An electron in a layer with an electric field: local-energy bounds

In effective atomic units, H = −½ d²/dz² + 0.1z acts in the 1D continuum region 0 < z < 4, with ψ = 0 on both walls. The electric force is 0.1, towards the left wall. Bound E, the lowest level, from both sides.

Bounds, including intermediate ones, are rounded outwards (lower ones down, upper ones up). Gaps and shortfalls come from the printed numbers.

Since 0.1z ≥ 0, and the lowest level without it is at least 0.3084, E ≥ 0.3084.

Put z = 4x and write ψ = f(x). On 0 < x < 1,
  Hf = [−5f″ + 64x f]/160.
The boundary conditions are f(0) = 0 and f(1) = 0. If f > 0 inside, E lies between the extremes of the local energy e = Hf/f (Barta). For e to stay finite, f needs f″(0) = 0 and f″(1) = 0.

Degree 4 allows:
  f = x(1 − x)(1 + x − x²) = x − 2x³ + x⁴,
  f′ = 1 − 6x² + 4x³,
  f″ = −12x + 12x²,
  160·Hf = 60x + 4x² − 128x⁴ + 64x⁵,
  e = (15 + 16x + 16x² − 16x³)/(40 + 40x − 40x²).
Expand both polynomials in x^j(1 − x)^(3 − j):
j | numerator | denominator | ratio
0 | 15 | 40 | 0.375
1 | 61 | 160 | 0.381
2 | 93 | 160 | 0.581
3 | 31 | 40 | 0.775
The denominators are positive, so f has no other zero and e is a weighted mean of the ratios. Rows 0 and 3 prove 0.375 ≤ E ≤ 0.775.

Degree 5 does better:
  f = x(1 − x)(4 + 4x − 8x² + 3x³) = 4x − 12x³ + 11x⁴ − 3x⁵,
  f′ = 4 − 36x² + 44x³ − 15x⁴,
  f″ = −72x + 132x² − 60x³,
  160·Hf = 360x − 404x² + 300x³ − 768x⁴ + 704x⁵ − 192x⁶,
  e = (90 − 11x + 64x² − 128x³ + 48x⁴)/(160 + 160x − 320x² + 120x³).
Expand both polynomials in x^j(1 − x)^(4 − j):
j | numerator | denominator | ratio
0 | 90 | 160 | 0.563
1 | 349 | 800 | 0.436
2 | 571 | 1120 | 0.510
3 | 327 | 600 | 0.545
4 | 63 | 120 | 0.525
Rows 1 and 0 prove 0.436 ≤ E ≤ 0.563. Subdivision sharpens that to 0.489 ≤ E ≤ 0.563, with e least near x = 0.31.

The next level is Δ ≈ 0.933 higher. Polynomials fitted to flatten e about a numerical solution's energy, checked exactly, give:
degree | lower | upper | gap/Δ | seconds
6 | 0.485 | 0.524 | 0.042 | 0.009
8 | 0.5023 | 0.5034 | 0.0012 | 0.01
10 | 0.502816 | 0.502835 | 2.0e-5 | 0.02
12 | 0.50282529 | 0.50282599 | 7.5e-7 | 0.02

At E ≈ 0.5028 the eigenfunction's series begins x − 2.68x³ + 1.07x⁴ + 2.16x⁵, and f/4 begins x − 3x³ + 2.75x⁴ − 0.75x⁵. The printed f of degree 5 has ⟨z⟩ ≈ 1.903, against 1.888 for the eigenfunction (both uncertified). Its bounds are 0.079 Δ apart, while its mean energy is only 1.3e-4 Δ above E (from unrounded values). The comparison bound falls short of the best upper bound by 0.21 Δ (potential's minimum).

Local-energy bounds on the same level as the outer wall moves:
outer wall's z | lower | upper
2.8 | 0.76809 | 0.76810
3.6 | 0.55709 | 0.55710
4 | 0.50282 | 0.50283
5.2 | 0.42670 | 0.42671